Temple's bound with a proved gap for a 12-site piece of the triangular lattice in the Hubbard model

The sites, with one orbital each, lie on a triangular grid:

     1   2   3
   4   5       6   7
 8   9  10  11
          12

The 18 nearest-neighbour bonds are 1–2–3, 4–5, 6–7, 8–9–10–11–12, 1–4, 1–5, 2–5, 3–6, 4–8, 4–9, 5–9, 5–10, 6–11 and 10–12. The Hamiltonian is H = −t Σ hᵢⱼ + U Σ nᵢ↑nᵢ↓, where hᵢⱼ = Σσ (c†ᵢσ cⱼσ + h.c.) hops along a bond. Here t = 1 and U = 3, so energies are in units of t.

With five electrons and total spin 1/2, this finite lattice model has 8,580 multiplets, with energies E₀ ≤ E₁ ≤ …. We bound E₀ from both sides, using only products of the Hamiltonian with vectors.

Bounds are rounded outwards: lower ones (including Temple's ρ) down, and upper ones (the mean energies) up. Differences and percentages come from the printed numbers.

Temple's inequality says that a state with mean energy m and variance σ² gives E₀ ≥ m − σ²/(ρ − m), provided that m < ρ ≤ E₁. It follows from ⟨(H − E₀)(H − ρ)⟩ ≥ 0. A Ritz value for E₁ is an upper bound, so it can't serve as ρ. But the repulsion is positive, so no level Eⱼ falls as U grows, and at U = 0 all are known. The one-electron levels are −3.5547, −2.1672, −1.7321, −1.0967, −0.2060, 0, 0.6117, 1, 1.5142, 1.6708, 1.7321 and 2.2279. Listing their occupations from the lowest up, the free doublets begin:

level | occupations | energy
E₀ | 221 | −13.1759
E₁ | 212 | −12.7408
E₂ | 2201 | −12.5405
E₃–E₄ | 2111 | −12.1054
E₅ | 2021 | −11.6703

The free E₁ gives ρ = −12.741, but at U = 3 the best trial state has m = −11.9878978, which is above it. So start from E₅ ≥ −11.671 and raise U in steps, with the start and the steps planned from the numerical low spectrum up to the final U. Eⱼ ≥ x means that at most j levels lie below x, so finding i of them in a window under x leaves at most j − i below the window, there and at all larger U. Residuals verify each value to 10⁻⁴ (0.2 s in all, without the planning).

U | known | eigenvalues found below that | conclusion
0.85 | E₅ ≥ −11.671 | −11.6840, −11.7104 | E₃ ≥ −11.711
1.8 | E₃ ≥ −11.711 | −11.7159 | E₂ ≥ −11.716
2.6 | E₂ ≥ −11.716 | −11.7436 | E₁ ≥ −11.744

So ρ = −11.744 is valid at U = 3, whereas such a chain from E₂ or E₃ is estimated to end near −12.56 or −12.14. The trial states are Lanczos vectors grown from the free ground doublet, which has Σ⟨nᵢ↑nᵢ↓⟩ = 0.0351 + 0.0229 + 0.0091 + 0.0578 + 0.0689 + 0.0546 + 0.0030 + 0.0095 + 2×0.0472 + 0.0803 + 0.1102 = 0.5458, and so m ≈ −13.1759 + 3×0.5458. The tridiagonal matrix begins with −11.54, −3.00, −0.69, 0.10, −1.93 on its diagonal and 1.85, 2.99, 6.24, 5.22 beside it. Lehmann's bound is Temple's for the vector of the same Krylov space that makes it highest. Widths are shares of the 0.450 that m gains in all.

Lanczos steps | m ≥ E₀ | σ² | ρ − m | Temple | width | Lehmann | width
0 | −11.538 | 3.41 | −0.206 | no bound | – | no bound | –
1 | −11.9205 | 0.367 | 0.1765 | −14.00 | 462% | −13.84 | 427%
2 | −11.956 | 0.133 | 0.212 | −12.59 | 141% | −12.41 | 101%
3 | −11.972 | 0.0521 | 0.228 | −12.21 | 53% | −12.12 | 33%
4 | −11.979 | 0.0253 | 0.235 | −12.09 | 25% | −12.040 | 14%
6 | −11.9848 | 0.00815 | 0.2408 | −12.019 | 7.6% | −12.000 | 3.4%
8 | −11.9865 | 0.00328 | 0.2425 | −12.001 | 3.2% | −11.9915 | 1.1%
10 | −11.9873 | 0.00141 | 0.2433 | −11.9931 | 1.3% | −11.9892 | 0.42%
12 | −11.98763 | 0.000664 | 0.24363 | −11.9904 | 0.62% | −11.98840 | 0.17%
15 | −11.9878197 | 0.000205 | 0.2438197 | −11.98867 | 0.19% | −11.98803 | 0.047%
20 | −11.987890 | 0.000028 | 0.243890 | −11.98801 | 0.027% | −11.987917 | 0.0060%
25 | −11.9878978 | 0.0000018 | 0.2438978 | −11.987906 | 0.0018% | −11.987901 | 0.00071%

Taking E₀ ≈ −11.9878978, after three steps the upper bound is off by 0.016 and Temple's by 0.22. The inequality allows the admixed states to sit at ρ, 0.244 above E₀, while their typical excitation energy σ²/(m − E₀) is 0.0521/0.016 ≈ 3.3. The numerical E₁ ≈ −11.640 in place of ρ would narrow Temple's last bracket by a factor of 1.43. Temple's last bound is −11.987906, and Lehmann's best gives −11.987901 ≤ E₀ ≤ −11.9878978. This doublet is nondegenerate, with the next at least 0.2438978 higher.